A ground-state bootstrap for a spin-½ chain with XXZ, ZZZ, ZZ and Z terms

Each site n ∈ ℤ has a spin ½, with Pauli matrices Xₙ, Yₙ, Zₙ, and

H = Σₙ [−XₙXₙ₊₁Zₙ₊₂ + ZₙZₙ₊₁Zₙ₊₂ − 0.5 ZₙZₙ₊₁ − 0.75 Zₙ].

Without a trial state, bound ⟨ZₙZₙ₊₁⟩ and the energy per site, e, in every translation-invariant ground state.

Bounds are rounded outwards (lower ones down, upper ones up). Widths and percentages come from the printed bounds.

A ground state is stationary and no local operator A can lower its energy, so ⟨[H, A]⟩ = 0 and ⟨A†[H, A]⟩ ≥ 0. Here

[H, Xₙ] = 2i(−0.75Yₙ − 0.5Zₙ₋₁Yₙ − 0.5YₙZₙ₊₁ − Xₙ₋₂Xₙ₋₁Yₙ + Zₙ₋₂Zₙ₋₁Yₙ + Zₙ₋₁YₙZₙ₊₁ + YₙZₙ₊₁Zₙ₊₂),
[H, Yₙ] = 2i(0.75Xₙ + 0.5Zₙ₋₁Xₙ + 0.5XₙZₙ₊₁ + Xₙ₋₂Xₙ₋₁Xₙ − Zₙ₋₂Zₙ₋₁Xₙ − Xₙ₋₁ZₙZₙ₊₁ − Zₙ₋₁XₙZₙ₊₁ − XₙZₙ₊₁Zₙ₊₂ − ZₙXₙ₊₁Zₙ₊₂),
[H, Zₙ] = 2i(Xₙ₋₁YₙZₙ₊₁ + YₙXₙ₊₁Zₙ₊₂).

A semidefinite program over locally translation-invariant density matrices on four spins gives only ⟨ZₙZₙ₊₁⟩ ≥ −1. Each line adds one equation, or the real part of one inequality, rescaled and with its strings translated to the origin. It was picked for its gain and brevity, from up to 12 violated ones tried at that step. Its value at the previous optimum and the program's new bound follow. Any last steps that gained almost nothing are left out.
- A = X₂ + Z₁X₂ + iZ₁Y₂: ⟨15Z₁ + 26Z₁Z₂ − 4Z₁Z₃ + 12X₁X₂Z₃ − 32Z₁Z₂Z₃ + 8Z₁Z₃Z₄ − 8Z₁Z₂Z₃Z₄⟩ ≥ 10 (was −38.00), and now ⟨ZₙZₙ₊₁⟩ ≥ −0.606.
- A = Z₁X₂ + iZ₁Y₂: ⟨Z₁ − 12Z₁Z₂ − 4Z₁Z₃ − 4X₁X₂Z₃ + 12Z₁Z₂Z₃⟩ ≤ −3 (was −2.09), and now ⟨ZₙZₙ₊₁⟩ ≥ −0.568.
- A = X₁Y₂: ⟨3X₁X₂ − 3Y₁Y₂ − 4Z₁Z₂ + 4X₁X₃ + 2X₁X₂Z₃ − 2Z₁Y₂Y₃ − 4X₁X₂Y₃Y₄ − 4X₁X₂Z₃Z₄ − 4X₁Z₂X₃Z₄ + 4Z₁Z₂Y₃Y₄⟩ = 0 (was 0.50), and now ⟨ZₙZₙ₊₁⟩ ≥ −0.565.

Starting afresh from ⟨ZₙZₙ₊₁⟩ ≤ 1:
- A = X₂ + 2Z₁X₂ − iZ₁Y₂: ⟨8Z₁ − 3Z₁Z₂ − 7Z₁Z₃ + 6X₁X₂Z₃ − 16Z₁Z₂Z₃ − 2Z₁Z₃Z₄ − 4Z₁Z₂Z₃Z₄⟩ ≥ −4 (was −14.00), and still ⟨ZₙZₙ₊₁⟩ ≤ 1.
- A = Y₁X₂: ⟨3X₁X₂ − 3Y₁Y₂ − 4Z₁Z₃ − 2Y₁Y₂Z₃ + 2Z₁X₂X₃ + 4X₁X₂X₃X₄ + 4Y₁Y₂Z₃Z₄ − 4Z₁Z₂X₃X₄⟩ = 0 (was −4.00), and now ⟨ZₙZₙ₊₁⟩ ≤ 0.938.
- A = Y₁ + Y₁Z₂: ⟨5Z₁ + 4X₁X₂ + 3Z₁Z₂ − 4Z₁Z₃ + 12X₁X₂Z₃ − 10Z₁Z₂Z₃ + 4X₁X₂Z₃Z₄ − 4Z₁Z₂Z₃Z₄⟩ ≥ 0 (was −1.12), and now ⟨ZₙZₙ₊₁⟩ ≤ 0.916.
- A = X₁Y₂: ⟨3X₁X₂ − 3Y₁Y₂ − 4Z₁Z₂ + 4X₁X₃ + 2X₁X₂Z₃ − 2Z₁Y₂Y₃ − 4X₁X₂Y₃Y₄ − 4X₁X₂Z₃Z₄ − 4X₁Z₂X₃Z₄ + 4Z₁Z₂Y₃Y₄⟩ = 0 (was −0.40), and now ⟨ZₙZₙ₊₁⟩ ≤ 0.911.

Starting afresh from e ≤ 1.700:
- A = X₁X₂ + iX₁Y₂: ⟨4Z₁ − 4X₁X₂ + 5Z₁Z₂ + 12X₁X₂Z₃ − 10Z₁Z₂Z₃ − 4X₁X₂Z₃Z₄ + 4Z₁Z₂Z₃Z₄⟩ ≥ 3 (was −19.43), and now e ≤ 0.366.
- A = X₁ + iY₁ + iY₁Z₂: ⟨15Z₁ + 26Z₁Z₂ − 4Z₁Z₃ + 28X₁X₂Z₃ − 32Z₁Z₂Z₃ − 8X₁X₂Z₄ + 8Z₁Z₂Z₄ + 8X₁X₂Z₃Z₄ − 8Z₁Z₂Z₃Z₄⟩ ≥ 10 (was −21.36), and now e ≤ −0.014.
- A = Z₁ + 2iX₁Y₂ + 2iY₁X₂: ⟨14Z₁ + 4Z₁Z₂ + 4Z₁Z₃ + 13X₁X₂Z₃ − 2X₁Z₂X₃ − 4Y₁Y₂Z₃ − 6Z₁Z₂Z₃ + 4X₁X₂Z₄ − 4Z₁Z₂Z₄ − 4Z₁Z₃Z₄⟩ ≥ 0 (was −5.91), and now e ≤ −0.047.

The state may be averaged over complex conjugation and over the Pauli strings that commute with H, which settles many equations. With the remaining ones that fit the window (for single strings A within it), and the inequalities of all A on k adjacent spins, the bounds are as follows. Widths are those of e, relative to the estimate |e| ≈ 1.32389 from the trial state below.

spins | k | equations | ⟨ZₙZₙ₊₁⟩ | e | width / |e| | time
3 | 1 | 0 | −0.648 to 1 | −2.014 to 0.237 | 170% | 0.04 s
4 | 2 | 2 | −0.542 to 0.862 | −1.427 to −0.333 | 83% | 0.08 s
5 | 3 | 10 | −0.439 to 0.822 | −1.396 to −0.623 | 58% | 0.7 s
6 | 3 | 44 | −0.407 to 0.776 | −1.379 to −0.634 | 56% | 7 s

A matrix-product state of bond dimension 32 has ⟨ZₙZₙ₊₁⟩ = −0.1832 and proves e ≤ −1.32389. On six spins:

conditions | ⟨ZₙZₙ₊₁⟩
equations only | −0.764 to 0.800
equations, k = 1 | −0.543 to 0.800
equations, k = 2 | −0.508 to 0.800
equations, k = 3 | −0.407 to 0.776
e ≤ −1.32389 only | −0.348 to 0.037
equations, k = 3, e ≤ −1.32389 | −0.320 to −0.022

The interval from commutators, of width 1.183, is 3.1 times wider than the one from the trial energy, of width 0.385. On six spins positivity alone gives e ≥ −1.379, and commutators add nothing to these digits. Without a trial state, the best bounds are −0.407 ≤ ⟨ZₙZₙ₊₁⟩ ≤ 0.776 and −1.379 ≤ e ≤ −0.634. They come from the first table's row for six spins. The programs' certificates are not printed.